Free energy of the lattice gas with at most two particles to a bond on the bow-tie lattice

The infinite bow-tie lattice has sites A and B in each cell (x,y). The bonds are A–A(1,0), A–B, A–B(−1,0), A–B(0,−1), A–B(−1,−1) and their translates, where a bare letter means cell 0. Each site holds n = 0 to 2 particles, and cᵢⱼ is 1 if nᵢ + nⱼ > 2 and otherwise 0. The Boltzmann weight has a factor (1 − cᵢⱼ) for each bond and (1/2)^nᵢ for each site. Z sums these weights on a box of N sites with free boundaries. Bound p = lim (ln Z)/N, which is −βf per site.

Bounds are rounded outwards (lower ones down, upper ones up). Gaps and percentages come from the printed numbers.

Give the states 0, 1, 2 independent probabilities (2/3, 1/3, 0) on every site, which breaks no exclusion. By Gibbs–Bogoliubov, p is at least any state's entropy plus its mean log weight, here 0.6365 + (1/3) ln(1/2), so p ≥ 0.4054.

Order the sites by y, then x, then letter, and write the weight as a product of one factor W per site, which depends on that site and on a few earlier ones, its shield. Summing over the last site turns its W into a number R(shield), and so on backwards, so each site multiplies Z by between min R and max R. Moving a positive factor from some sites in one W to their translates in another leaves p unchanged, and can make R more even. Each site is numbered 0, and its shield 1, 2, … is the first k of its list, but always includes those before the semicolon, with which it interacts.
A: B(−1,0), A(−1,0), B(0,−1), B(−1,−1); B(1,−1), B(2,−1), B(3,−1)
B: A; B(−1,0), B(1,−1), B(0,−1), B(2,−1), B(−2,0), B(3,−1)
States that break an exclusion within the shield cannot occur, and are left out.

With nothing moved, only the sites that interact with site 0 matter.
A: With the exclusion already obeyed on 1–2 and 2–4, W = (1 − c₀₁)(1 − c₀₂)(1 − c₀₃)(1 − c₀₄) · (1/2)^n₀, so R(0000) = 1 + 1/2 + 1/4 = 7/4, R(0001) = R(0010) = R(0011) = R(0100) = R(0101) = R(0110) = R(0111) = R(1000) = R(1001) = R(1010) = R(1011) = R(1100) = R(1101) = R(1110) = R(1111) = 1 + 1/2 = 3/2, and otherwise R = 1.
B: W = (1 − c₀₁) · (1/2)^n₀, so R(0) = 1 + 1/2 + 1/4 = 7/4, R(1) = 1 + 1/2 = 3/2, R(2) = 1.
Hence 1 × 1 ≤ e^(2p) ≤ 7/4 × 7/4, and 0.000 ≤ p ≤ 0.560.

At k = 1, move factors from 2 of A to 0 of A; 1 of A to 0 of B; 3 of A to 0 of B; 4 of A to 0 of B and 1 of B to 0 of A.
A: With the exclusion already obeyed on 1–2 and 2–4, W = (1 − c₀₁)(1 − c₀₂)(1 − c₀₃)(1 − c₀₄) · (1/2)^n₀ · (38/39)^(n₀² − n₁² − n₂² − n₃² − n₄²) · (15/17)^(n₀²). The 42 sums run from R(0002) = 1.109 to R(1111) = 1.109 + 0.477 = 1.586.
B: W = (1 − c₀₁) · (1/2)^n₀ · (38/39)^(3n₀²) · (17/15)^(n₁²), so R(0) = 1 + 0.463 + 0.183 = 1.646, R(1) = 1.1333 + 0.5242 ≈ 1.658, R(2) = 1.650.
Hence, rounding outwards, 1.109 × 1.645 ≤ e^(2p) ≤ 1.587 × 1.658, and 0.300 ≤ p ≤ 0.484.

Next, arbitrary moved factors are optimized for each side separately, the lower one by a local search. The upper bound is then the Markov entropy decomposition, which replaces the entropy per site by that of a site given its shield. Gaps are relative to Δ ≈ 0.431, the midpoint of the best bounds.
k | shield states | p ≥ | p ≤ | gap/Δ | time
1 | 45 | 0.422 | 0.458 | 8.4% | 0.2 s
2 | 48 | 0.422 | 0.453 | 7.2% | 0.2 s
3 | 60 | 0.425 | 0.450 | 5.8% | 0.3 s
4 | 84 | 0.4288 | 0.4381 | 2.2% | 0.2 s
5 | 252 | 0.43016 | 0.43081 | 0.15% | 0.2 s
6 | 756 | 0.43043 | 0.43071 | 0.065% | 0.8 s
7 | 2,268 | 0.43047 | 0.43070 | 0.053% | 4 s

Adding B(1,−1) for A and B(2,−1) for B at k = 5 divides the gap by 14, while adding B(−1,0) for B at k = 2 removes 14% of it. The Bethe approximation, 0.43082, lies 0.028% of Δ above the best upper bound. At k = 5, the upper bound is 0.560 with nothing moved, 0.4631 with one-site factors, 0.43527 with pairs, 0.43150 with triples and 0.43081 with four-site factors, as with all factors.

The local distribution that attains the k = 7 upper bound has, uncertified, ⟨nᵢ⟩ = 0.341, against 0.333 in the product state. With the weight (1/2)^(nᵢ) changed to w^(nᵢ), the bounds on p are these.
w | product state ≥ | k = 5 ≥ | k = 5 ≤
1/5 | 0.182 | 0.195670 | 0.195746
1/3 | 0.287 | 0.30816 | 0.30846
2/5 | 0.336 | 0.35914 | 0.35958
1/2 | 0.405 | 0.43016 | 0.43081
3/5 | 0.470 | 0.49562 | 0.49649
2/3 | 0.510 | 0.5366 | 0.5377
4/5 | 0.587 | 0.6132 | 0.6146